Planar squeezing of a spin 20: bounds from sums of squares

How closely can a spin have both S_x = 21 and S_y = 0? The mean of (S_x − 21)² + 2 S_y² is that of H + 441. On the 41 states of S = 20, with [S_x, S_y] = iS_z,
H = S_x² + 2 S_y² − 42 S_x.
Bound the lowest eigenvalue E.

Bounds are rounded outwards (lower ones down, upper ones up). Gaps and percentages come from the printed numbers, unless stated otherwise.

A coherent state along the unit vector n has ⟨S_x²⟩ = 390 n_x² + 10, so ⟨H⟩ = 390 n_x² + 780 n_y² − 840 n_x + 30. At n = (1, 0, 0), E ≤ −420.0. At the unrounded minimum the curvatures of ⟨H⟩/S are 3.000 and 81.00, so harmonic fluctuations would lower its −420.00 by (√81.00 − √3.000)²/4, to −433.21 (uncertified). With m the projection on the unrounded best n, the states m = 19 and 18 lie 42.0 and 84.0 above m = 20, and |⟨20|H|18⟩| ≈ 27.9. Mixing m ≥ 18 gives E ≤ −428.43, m ≥ 16 gives E ≤ −430.93, m ≥ 12 gives E ≤ −431.97 and m ≥ 4 gives E ≤ −432.04.

Berezin–Lieb. H is an integral over coherent-state projectors, which resolve the identity, of a function found by S_x → 21 n_x and S_x² → 21·21.5 n_x² − 10.5. So E is at least that function's minimum on the sphere. The function is 451.5 n_x² + 903 n_y² − 882 n_x − 31.5. Completing squares, E ≥ −31.5 − 441²/451.5 ≥ −462.3.

Real squares. Adding 0.02 times the Casimir S_x² + S_y² + S_z² = 420 gives H + 8.4 = 1.02 S_x² + 2.02 S_y² + 0.02 S_z² − 42 S_x. Completing each square, E ≥ −8.4 − 21²/1.02 ≥ −440.8. Equality would need the sharp values S_x ≈ 20.6, S_y = 0 and S_z = 0, against ΔS_y ΔS_z ≥ |⟨S_x⟩|/2 ≈ 10.3.

Complex squares are positive too, and bring in the commutators:
A = 1.081 S_x − 20.795, A†A = 1.168561 S_x² − 44.95879 S_x + 432.432025,
B = 0.081 S_z − 0.41 iS_y, B†B = 0.1681 S_y² + 0.006561 S_z² − 0.03321 S_x.
With 0.081 times the Casimir,
H + 34.02 = 1.081 S_x² + 2.081 S_y² + 0.081 S_z² − 42 S_x = A†A/1.081 + B†B/0.081 + r S_y² − 20.795²/1.081,
where r = 2.081 − 0.41²/0.081 ≈ 0.0057 > 0. So E ≥ −34.02 − 20.795²/1.081 ≥ −434.05.

Diagonalization gives E ≤ −432.0413, which is about 12.0 below the best coherent state's −420.00. Gaps are shares of that 12.0. The ground state's unrounded moments give ⟨A†A/1.081⟩ ≈ 1.5, ⟨B†B/0.081⟩ ≈ 0.51 and ⟨r S_y²⟩ ≈ 0.015. The harmonic estimate is too low by 9.7%. The best sums of squares of polynomials of degree d in the spin give these bounds, beside the (uncertified) moments of their dual solutions. Each row has its own certificate, which isn't printed, so d = 1 can beat the rounded squares above.
d | operators | E ≥ | gap | ⟨S_x²⟩ | ⟨S_y²⟩ | ⟨S_z²⟩ | ⟨S_x⟩ | time
1 | 4 | −434.0386 | 17% | 369.56 | 1.90 | 48.53 | 19.22 | 20 ms
2 | 9 | −432.0445 | 0.027% | 381.58 | 2.71 | 35.71 | 19.50 | 50 ms
3 | 16 | −432.0414 | 0.00083% | 381.63 | 2.71 | 35.66 | 19.50 | 0.1 s
exact | – | −432.0414 | – | 381.63 | 2.71 | 35.66 | 19.50 | –

For other spins, with the linear terms multiplied by S/20, the energy, that scale and each method's gap are below. The row S = 20 uses the figures above, and the others unrounded ones.
S | E ≤ | scale | Berezin–Lieb | real squares | d = 1 | d = 2
5 | −24.8 | 2.34 | 410% | 116% | 45% | 0.020%
10 | −105.4 | 5.43 | 304% | 89% | 27% | 0.027%
20 | −432.0 | 12.0 | 252% | 73% | 17% | 0.027%
40 | −1745.8 | 25.9 | 226% | 61% | 10% | 0.018%
80 | −7014.2 | 54.3 | 209% | 54% | 6.0% | ≤0.01%